Temple's bound for an excited level of He₄H₂⁹⁺ as a piece of the face-centred cubic lattice

Nuclei 1–6, of charges 2, 2, 1, 1, 2, 2, are fixed at (0,0,0), (0,2,0), (1,1,0), (2,1,1), (3,0,1) and (3,2,1), in units of 1.2/√2. An electron in ℝ³, at distances r₁, …, r₆ from them, has H = −½Δ − 2/r₁ − 2/r₂ − 1/r₃ − 1/r₄ − 2/r₅ − 2/r₆ in atomic units. We enclose the lowest level E that transforms like x under C₂h, about the centroid, from a trial function's mean ⟨H⟩ and variance σ².

Bounds are rounded outwards (lower ones down, upper ones up), and gaps come from the printed numbers. Each basis's ⟨H⟩ and Eckart's numerator are rounded up, and ρ and Eckart's denominator down.

The point group C₂h makes the sites within {1,2,5,6} and {3,4} equivalent. The distances, which the sums use unrounded, are
site | to 1 | to 2 | to 3 | to 4 | to 5 | to 6 | others' charge/distance, summed
1 | 0 | 1.70 | 1.2 | 2.08 | 2.68 | 3.17 | 3.87
3 | 1.2 | 1.2 | 0 | 1.2 | 2.08 | 2.08 | 6.09

All trial functions below have E's symmetry. If ρ is at most the next level of that symmetry, then ⟨(H−E)(H−ρ)⟩ ≥ 0, so E ≥ ⟨H⟩ − σ²/(ρ − ⟨H⟩) once ⟨H⟩ < ρ. Birman–Schwinger with N Sturmian shells on each of the 6 sites and a bounded tail certifies these floors under the first three such levels:
N | lowest | second | third | time
2 | −11.0 | −8.08 | −7.03 | 20 ms
4 | −7.15 | −4.98 | −4.53 | 20 ms
6 | −6.50 | −4.54 | −3.99 | 60 ms
8 | −6.39 | −4.50 | −3.83 | 0.1 s
12 | −6.33 | −4.49 | −3.78 | 2.1 s
13 | −6.326 | −4.488 | −3.770 | 2.8 s
So take ρ = −4.49.

As a first trial function u, add up
e^(−0.4rᵢ²) + 10e^(−2rᵢ²) + 7e^(−12rᵢ²) for i = 1,2, and its negative for i = 5,6;
3e^(−0.4rᵢ²) + 8e^(−2rᵢ²) + e^(−12rᵢ²) for i = 3, and its negative for i = 4.
With T = −½Δ and V = T − H, normalized u has ⟨T⟩ = 1.99, ⟨V⟩ = 8.16, ‖Tu‖² = 12.52, 2⟨Tu,Vu⟩ = 49.84 and ⟨V²⟩ = 79.22. So ⟨H⟩ is in [−6.17, −6.16] and σ² = ‖Hu‖² − ⟨H⟩² ≈ 12.52 − 49.84 + 79.22 − 38.07, from unrounded integrals, is at most 3.83, which gives E ≥ −6.17 − 3.83/1.67 ≥ −8.47.

Now give each site Gaussians with exponents 0.04×2.5ʲ, j = 0–32 for s, 0–16 for p, 0–7 for d and 2–5 for f, and keep their combinations of that symmetry; the interval integrals take 12 s. Temple uses the Ritz vector, and Lehmann's bound is Temple's maximized over the basis, which grows in j or in angular momentum, whichever gives the smaller σ². The split is the percentage of σ² within 0.06 of a site, from 0.06 to 0.6, and beyond 0.6 (uncertified).
basis | size | ⟨H⟩ | σ² ≤ | split | Temple | Lehmann | its gap/(−E)
s, j≤4 | 10 | −6.078 | 4.31 | 37/52/11 | −8.80 | −8.03 | 31%
s, j≤7 | 16 | −6.229 | 2.95 | 78/16/6 | −7.93 | −7.34 | 18%
s, j≤11 | 24 | −6.233 | 0.871 | 59/19/22 | −6.74 | −6.66 | 6.8%
s, j≤16 | 34 | −6.233 | 0.418 | 16/39/45 | −6.48 | −6.44 | 3.3%
sp, j≤16 | 119 | −6.3060 | 0.0725 | 71/10/19 | −6.346 | −6.344 | 0.60%
sp, j≤21 | 129 | −6.3060 | 0.0272 | 22/28/50 | −6.321 | −6.320 | 0.22%
spd, j≤21 | 193 | −6.30799 | 0.00642 | 82/5/13 | −6.3116 | −6.3114 | 0.054%
spd, j≤26 | 203 | −6.307992 | 0.00171 | 32/20/48 | −6.30894 | −6.30887 | 0.014%
spdf, j≤26 | 247 | −6.308050 | 0.000659 | 81/6/13 | −6.30842 | −6.30840 | 0.0055%
spdf, j≤32 | 259 | −6.3080503 | 0.000165 | 22/25/53 | −6.308142 | −6.308130 | 0.0013%
In the last row Temple's bound is 0.000165/1.82 ≈ 9.1×10⁻⁵ under ⟨H⟩, and beats the Sturmian floor −6.326.

Raising the top exponent from 8.9×10⁸ to 2.2×10¹¹ divides σ² by 4.0 and lifts Temple's bound by 0.00028, while the unrounded ⟨H⟩ moves by less than 10⁻⁹. A missing cusp costs variance in proportion to (charge × ψ)² at the site. The best ψ has |ψ| = 0.73 at {1,2,5,6} and |ψ| = 0.39 at {3,4}, which, counting every site, predicts shares of 97% and 3%; within 0.06 of the sites, the row spd, j≤21 has 97% and 3%. In the row s, j≤7, Lehmann's vector cuts Temple's error, measured from −6.3080503, 1.6-fold although only 81% of it is the wanted state; 15% is the last row's second Ritz state, at −4.49.

Leaving out some of the 259 functions moves the two unrounded bounds as follows:
left out | ⟨H⟩ rises by | Lehmann falls by
j>11 | 2.0×10⁻⁵ | 0.18
exponents up to 0.1 | 1.1×10⁻⁷ | 6.4×10⁻⁷
p | 0.0033 | 0.025
d | 0.00082 | 0.0045
f | 5.7×10⁻⁵ | 0.00046
those on {1,2,5,6} | 0.23 | 0.59
those on {3,4} | 0.013 | 0.048

The second level's floor from N = 2, −8.08, is under E itself and can't serve as ρ. With ρ = −4.98 from N = 4, Temple's last gap would be 0.00012 in place of 9.1×10⁻⁵. Lehmann's method with two levels under ρ = −3.77 gives E ≥ −6.308108. Its floor for the second level of this symmetry, with the second Ritz value, puts that level in [−4.48575, −4.48527], which is [1.82230, 1.82284] above E. By Eckart's inequality, at most (⟨H⟩ − E)/(ρ − E) ≤ 5.8×10⁻⁵/1.81 ≤ 3.3×10⁻⁵ of the last Ritz vector's squared norm lies outside the true state. Altogether −6.308108 ≤ E ≤ −6.3080503.